Weighted clusters for the spin-1 Heisenberg model with single-ion anisotropy on the frustrated bilayer kagome lattice, J = (1, 0.2, 0.5), Δ = 1, D = −0.5

Spins 1 sit on the infinite frustrated bilayer kagome lattice. Its 2D cell has six sites (A1 to A6), and A3(−1,1) is A3 shifted by (−1,1) cells. Each cell's 27 bonds form three symmetry classes:
class 1, J₁ = 1: A1–A3, A1–A3(−1,1), A1–A5, A1–A5(0,1), A2–A4, A2–A4(1,−1), A2–A6, A2–A6(1,0), A3–A5, A3–A5(1,0), A4–A6, A4–A6(0,1) (in a layer, making separate nets)
class 2, J₂ = 0.2: A1–A4, A2–A3, A5–A6 (rungs, making dimers)
class 3, J₃ = 0.5: A1–A2, A1–A2(−1,1), A1–A6, A1–A6(0,1), A2–A5, A2–A5(1,0), A3–A4, A3–A4(1,−1), A3–A6, A3–A6(1,0), A4–A5, A4–A5(0,1) (diagonals between the layers, making a connected net)
H = Σ J (SˣᵢSˣⱼ + SʸᵢSʸⱼ + Δ SᶻᵢSᶻⱼ) + D Σ (Sᶻᵢ)² counts each bond once, with Δ = 1, D = −0.5 and ħ = 1. Bound the ground-state energy per site, e.

Bounds are rounded outwards (lower ones down, upper ones up). Gaps and percentages come from the printed numbers.

Let t₁, t₂, t₃ be the means of ⟨SˣSˣ + SʸSʸ⟩ over each class, z₁, z₂, z₃ those of ⟨SᶻSᶻ⟩ over each class and q that of ⟨(Sᶻ)²⟩ over the sites. Then e = 2t₁ + 0.1 t₂ + t₃ + 2z₁ + 0.1 z₂ + z₃ − 0.5 q. One bond splits by its total Sᶻ, with levels −2, 1, −1, −1, 1, 1 in class 1; −0.4, 0.2, −0.2, −0.2, 0.2, 0.2 in class 2; −1, 0.5, −0.5, −0.5, 0.5, 0.5 in class 3. (Sᶻ)² is 0 or 1. Term by term, e ≥ −2 × 2 − (1/2) × 0.4 − 2 × 1 − 0.5 = −6.7000.

Any state bounds e from above. These repeat a unit along the given cell vectors, perhaps with commuting or disjoint gates on top, so that interval arithmetic can evaluate them on the infinite lattice.
optimized unit | repeated by | e ≤
six unentangled spins | (1,0) (0,1) | −1.7826
one 10-site and one 8-site cluster | (1,0) (1,−3) | −1.9178
one 10-site and one 8-site cluster joined by five 3-site and one 2-site gate | (1,0) (1,−3) | −2.0127

For Anderson's cluster bound, spread one cell's total couplings, 12 for t₁, 0.6 for t₂, 6 for t₃, 12 for z₁, 0.6 for z₂, 6 for z₃ and −3 for q, over the matching terms in a cluster, to make an operator W. Averaged over its symmetry copies, ⟨W⟩ = 6e in the ground state, so e ≥ λ/6 for its lowest eigenvalue λ. The weights can be tuned, and other terms added with weights that cancel over equivalent places, since neither changes that average. These are five of 31 clusters tried with tuned weights, each the best trade-off of bound and simplicity in its size range, except II, picked as a weaker contrast:
I, a tetrahedron: A1, A2, A4, A6
II, a tetrahedron: A1, A2, A3, A4
III, a 5-site simplex: A1, A2, A4, A5, A6
IV, a 5-site simplex with two of its 13 neighbours: A1, A2, A4, A5, A6, A6(1,0), A4(1,−1)
V, A1 with eight of its nine neighbours: A1, A3, A5, A5(0,1), A3(−1,1), A2, A6, A6(0,1), A2(−1,1)

The table has certified lower bounds on e, with the number of free weights in brackets. The gap is from a row's best bound to the best trial state's energy, relative to 1.6794, that state's depth below the infinite-temperature energy −1/3.
cluster | sites | bonds by class | equal weights | tuned weights | added pair terms | added three-site terms | gap | seconds
I | 4 | 3+1+2 | −3.0803 | −2.6957 (4) | −2.6528 (5) | −2.6496 (7) | 38% | 0.2
II | 4 | 2+2+2 | −4.8996 | none free | none free | none free | 172% | 0.1
III | 5 | 4+2+4 | −3.0378 | −2.5571 (8) | −2.5570 (11) | −2.5563 (34) | 32% | 0.8
IV | 7 | 7+2+4 | −2.7359 | −2.3507 (13) | −2.3358 (18) | −2.3266 (64) | 19% | 4
V | 9 | 8+4+8 | −2.8419 | −2.2625 (8) | −2.2539 (17) | not run | 14% | 6
On V, tuned weights close 70% of the gap from −2.8419 and added pair terms 1.0%.

Number the sites of V from 1 to 9. Each row's terms share its weight evenly.
for | terms | equal weight | mean in a ground state of that W | tuned weight
t₁ | 1–2, 1–3, 1–4, 1–5 | 6 | −0.497 | 9.26
t₁ | 2–3, 4–5 | 3 | −0.491 | 2.28
t₁ | 6–7, 8–9 | 3 | −0.981 | 0.46
t₂ | 2–6, 3–7, 4–8, 5–9 | 0.6 | 0.340 | 0.6
t₃ | 1–6, 1–7, 1–8, 1–9 | 3 | −0.094 | 4.23
t₃ | 2–7, 3–6, 4–9, 5–8 | 3 | −0.416 | 1.77
z₁ | 1–2, 1–3, 1–4, 1–5 | 6 | −0.137 | 8.84
z₁ | 2–3, 4–5 | 3 | −0.588 | 2.57
z₁ | 6–7, 8–9 | 3 | −0.723 | 0.59
z₂ | 2–6, 3–7, 4–8, 5–9 | 0.6 | 0.489 | 0.6
z₃ | 1–6, 1–7, 1–8, 1–9 | 3 | −0.016 | 4.32
z₃ | 2–7, 3–6, 4–9, 5–8 | 3 | −0.513 | 1.68
q | 1 | −1/3 | 0.611 | −1.79
q | 2, 3, 4, 5 | −4/3 | 0.788 | −1.27
q | 6, 7, 8, 9 | −4/3 | 0.771 | 0.06
Equal weights let z₁ be −0.723 on 6–7 but −0.137 on the equivalent 1–2. Tuning gives these two terms the weights 0.30 and 2.2, and both means become −0.269 in a mixture of the tuned W's lowest states. For total Sᶻ = 3, 4, 5, 6, 7, W's lowest levels are −13.5745, −13.5740, −13.5787, −13.0339, −12.4774, and no other sector goes below the least of them. With these rounded weights, interval Cholesky factorization proves W ≥ −13.5788, so e ≥ −2.2632. The table's −2.2625 comes from a separate certificate, with the weights tuned to seven decimals.

That optimum still tells apart operators that the lattice makes equivalent. Added terms equalize the set below, the best of up to four tried, using two of the nine further free weights.
added terms | mean beforehand | weight
(Sᶻ₁)²(Sᶻ₂)², (Sᶻ₁)²(Sᶻ₃)², (Sᶻ₁)²(Sᶻ₄)², (Sᶻ₁)²(Sᶻ₅)² | 0.495 | 2.439
(Sᶻ₂)²(Sᶻ₃)², (Sᶻ₄)²(Sᶻ₅)² | 0.463 | −2.583
(Sᶻ₆)²(Sᶻ₇)², (Sᶻ₈)²(Sᶻ₉)² | 0.491 | 0.144
The 15 earlier weights are now 9.165, 2.24, 0.595, 0.6, 4.49, 1.51, 8.938, 2.41, 0.652, 0.6, 4.393, 1.607, −3.948, 1.112, −0.164. With this rounding, W ≥ −13.5273, so e ≥ −2.2546, a gain of 0.0086. The table's −2.2539 comes from a separate certificate, with all 17 free weights tuned to seven decimals.

The best lower bound is the table's entry for V with added pair terms, whose certificate isn't printed. So −2.2539 ≤ e ≤ −2.0127, which is 0.2301 to 0.4713 below the unentangled state's −1.7826.
uncertified mean | optimum of cluster V | best trial state | difference × coefficient in e
t₁ | −0.4516 | −0.3667 | 0.1698
t₂ | 0.5810 | 0.4685 | −0.0113
t₃ | −0.3483 | −0.2453 | 0.1030
z₁ | −0.2626 | −0.2627 | −0.0002
z₂ | 0.3678 | 0.4313 | 0.0064
z₃ | −0.2126 | −0.2277 | −0.0151
q | 0.7191 | 0.7420 | −0.0115
The last column adds up to 0.2411, which differs from cluster V's gap of 0.2412 owing to rounding.

Retuning cluster IV, without added terms, at other values of D gives these bounds, beside some of its uncertified means:
D | e ≥ | q
−1.1 | −2.7921 | 0.76
−0.9 | −2.6420 | 0.74
−0.7 | −2.4949 | 0.73
−0.3 | −2.2095 | 0.70
−0.1 | −2.0716 | 0.68
0.3 | −1.8097 | 0.63
Used as a trial state at another D, the original ground state has energy e + (q)(D + 0.5), which can't be below that row's bound. Since e ≤ −2.0127, D = 0.3 gives q ≥ (−1.8097 + 2.0127)/0.8 ≥ 0.253.